A one-dimensional cluster A₃BC with contact forces

The real line holds three bosons A of mass 1, one particle B of mass 9 and one particle C of mass 1. H = Σpᵢ²/2mᵢ + Σgᵢⱼδ(xᵢ − xⱼ) over ten pairs (ħ = 1), where g(AA) = 0, g(AB) = −2, g(AC) = −4 and g(BC) = −1. Is A₃BC stable, and where is the bottom E of its spectrum?

Decimal bounds, including those on the margin of stability, are rounded outwards (lower ones down, upper ones up). Percentages come from the printed bounds.

A pair of reduced mass μ has the cusp exp(−κ|x|), with κ = −μg: κ(AA) = 0 × 1/2 = 0, κ(AB) = 2 × 9/10 = 9/5, κ(AC) = 4 × 1/2 = 2 and κ(BC) = 1 × 9/10 = 9/10. So AB is bound at −½ × 9/5 × 2 = −9/5, AC is bound at −½ × 2 × 4 = −4 and BC is bound at −½ × 9/10 × 1 = −9/20.

Hall–Post: the internal kinetic energy is the sum of the pairs' relative ones with weights (mᵢ + mⱼ)/13, and each weight divides that pair's energy. That gives E ≥ −3 × (9/5)/(10/13) − 3 × 4/(2/13) − (9/20)/(10/13) = −17121/200 = −85.6050.

Barta: E is at least the least Hψ/ψ of any positive ψ. The product ψ of the ten cusps cancels every δ, and decays in each gap at the rate a = Σκ of the pairs spanning it. With vᵢ = −∂ᵢ ln ψ/mᵢ, the ten orderings up to reflection have
ordering | a | v | Hψ/ψ = −Σ½mv² | probability, rounded to sum to 1
AAABC | 19/5, 38/5, 57/5, 69/10 | −19/5, −19/5, −19/5, 1/2, 69/10 | −4659/100 | 0.0477
AAACB | 19/5, 38/5, 57/5, 63/10 | −19/5, −19/5, −19/5, 51/10, 7/10 | −3687/100 | 0.0522
AABAC | 19/5, 38/5, 67/10, 69/10 | −19/5, −19/5, 1/10, −1/5, 69/10 | −3831/100 | 0.0811
AABCA | 19/5, 38/5, 67/10, 19/5 | −19/5, −19/5, 1/10, 29/10, 19/5 | −2591/100 | 0.1473
AACAB | 19/5, 38/5, 13/2, 63/10 | −19/5, −19/5, 11/10, 1/5, 7/10 | −1727/100 | 0.0916
AACBA | 19/5, 38/5, 13/2, 19/5 | −19/5, −19/5, 11/10, 3/10, 19/5 | −2267/100 | 0.1519
ABAAC | 19/5, 13/2, 67/10, 69/10 | −19/5, −3/10, −1/5, −1/5, 69/10 | −3147/100 | 0.0949
ABACA | 19/5, 13/2, 67/10, 19/5 | −19/5, −3/10, −1/5, 29/10, 19/5 | −1907/100 | 0.1722
ACAAB | 19/5, 67/10, 13/2, 63/10 | −19/5, −29/10, 1/5, 1/5, 7/10 | −1367/100 | 0.1039
BAAAC | 63/10, 13/2, 67/10, 69/10 | −7/10, −1/5, −1/5, −1/5, 69/10 | −2607/100 | 0.0572
The least value, in AAABC, proves E ≥ −4659/100 = −46.5900. The probabilities go as 1/Πa, and averaging with their unrounded values gives E ≤ −25.2778.

The v need not be a gradient. Squaring ∂ᵢ + mᵢvᵢ proves E ≥ −max Σ½mv² whenever the separation speeds of two neighbours, before and after their exchange, add up to at least −2g: 0 for AA, 4 for AB, 8 for AC and 2 for BC. The optimum rounds to this, with v reversed and negated in mirror images.
ordering | v | Σ½mv²
AAABC | −3.07, −3.07, −3.07, 0.5, 4.77 | 26.6388
AAACB | −3.53, −3.53, −3.53, 3.1, 0.83 | 26.5964
AABAC | −3.13, −3.13, 0.01, 0.44, 5.79 | 26.6562
AABCA | −3.6, −3.6, 0.04, 2.12, 4.77 | 26.59085
AACAB | −4.62, −4.62, −0.74, 0.63, 1.04 | 26.68385
AACBA | −4.2, −4.2, 0.51, 0.43, 4.02 | 26.6823
ABAAC | −3.24, −0.44, 0.42, 0.42, 6.38 | 26.6486
ABACA | −3.76, −0.5, −0.14, 3.15, 5.19 | 26.6329
ACAAB | −5.42, −3.88, 0.24, 0.24, 0.98 | 26.5948
BAAAC | −0.87, 0.33, 0.33, 0.33, 6.79 | 26.62145
In AABCA, for instance, AA has 2 × 0 = 0, AB has 3.64 + 0.36 = 4 with ABACA, BC has 2.08 − 0.08 = 2 with AACBA and CA has 2.65 + 5.35 = 8 with AABAC. Hence E ≥ −26.68385.

For an upper bound, let the rate in a gap depend freely on the two groups that it separates: a = 4.1 for A–A₂BC, 7.5 for B–A₃C, 6.3 for C–A₃B, 7.7 for A₂–ABC, 7.4 for AB–A₂C, 7.1 for AC–A₂B and 10.9 for BC–A₃.
ordering | probability, rounded to sum to 1 | v | Σ½mv² | contacts Σga
AAABC | 0.0645 | −4.1, −3.6, −3.2, 23/45, 6.3 | 41.03 | −21.8 − 6.3 = −28.1
AAACB | 0.0542 | −4.1, −3.6, −3.2, 3.4, 5/6 | 28.91 | −43.6 − 7.5 = −51.1
AABAC | 0.0990 | −4.1, −3.6, 1/15, 0.8, 6.3 | 35.07 | −15.4 − 14.2 − 25.2 = −54.8
AABCA | 0.1522 | −4.1, −3.6, 1/15, 3, 4.1 | 27.81 | −15.4 − 7.1 − 16.4 = −38.9
AACAB | 0.0798 | −4.1, −3.6, 0.3, −0.1, 5/6 | 18.06 | −30.8 − 29.6 − 15 = −75.4
AACBA | 0.1460 | −4.1, −3.6, 0.3, 11/30, 4.1 | 23.94 | −30.8 − 7.4 − 8.2 = −46.4
ABAAC | 0.1031 | −4.1, −11/30, 0.3, 0.8, 6.3 | 29.22 | −8.2 − 14.8 − 25.2 = −48.2
ABACA | 0.1583 | −4.1, −11/30, 0.3, 3, 4.1 | 21.96 | −8.2 − 14.8 − 28.4 − 16.4 = −67.8
ACAAB | 0.0866 | −4.1, −3, −0.3, −0.1, 5/6 | 16.08 | −16.4 − 28.4 − 15 = −59.8
BAAAC | 0.0563 | −5/6, 0.1, 0.3, 0.8, 6.3 | 23.34 | −15 − 25.2 = −40.2
The unrounded entries give E ≤ −25.8143, and sums of 3, 8 and 24 such functions, with identical particles told apart and then symmetrized, give −25.9506, −26.0797 and −26.1673 (3.8 s).

Against E ≤ −26.1673, relative gaps are 227% for Hall–Post, 78% for Barta and 1.8% for the unrounded v, whose bound is −26.6366 (30 ms). Uncertified, the optimum's multipliers (and the trial state) give probability 0.160 (0.157) to AABCA, 0.141 (0.154) to ABACA and 0.140 (0.141) to AACBA, the trial state's three likeliest orderings, while ⟨δ⟩ is 1.76 (1.82) for AA, 2.84 (2.86) for AB, 2.76 (2.67) for AC and 3.05 (2.98) for BC.

The same bound on the fragments gives thresholds of at least −16.9693 for A + A₂BC, at least −13.5000 for B + A₃C, at least −10.3744 for AB + A₂C, at least −8.0609 for A₂ + ABC, at least −7.6091 for AC + A₂B, at least −5.4260 for C + A₃B and −9/20 for BC + A₃. So A₃BC is stable, by at least 9.1980, or about 35% of |E|.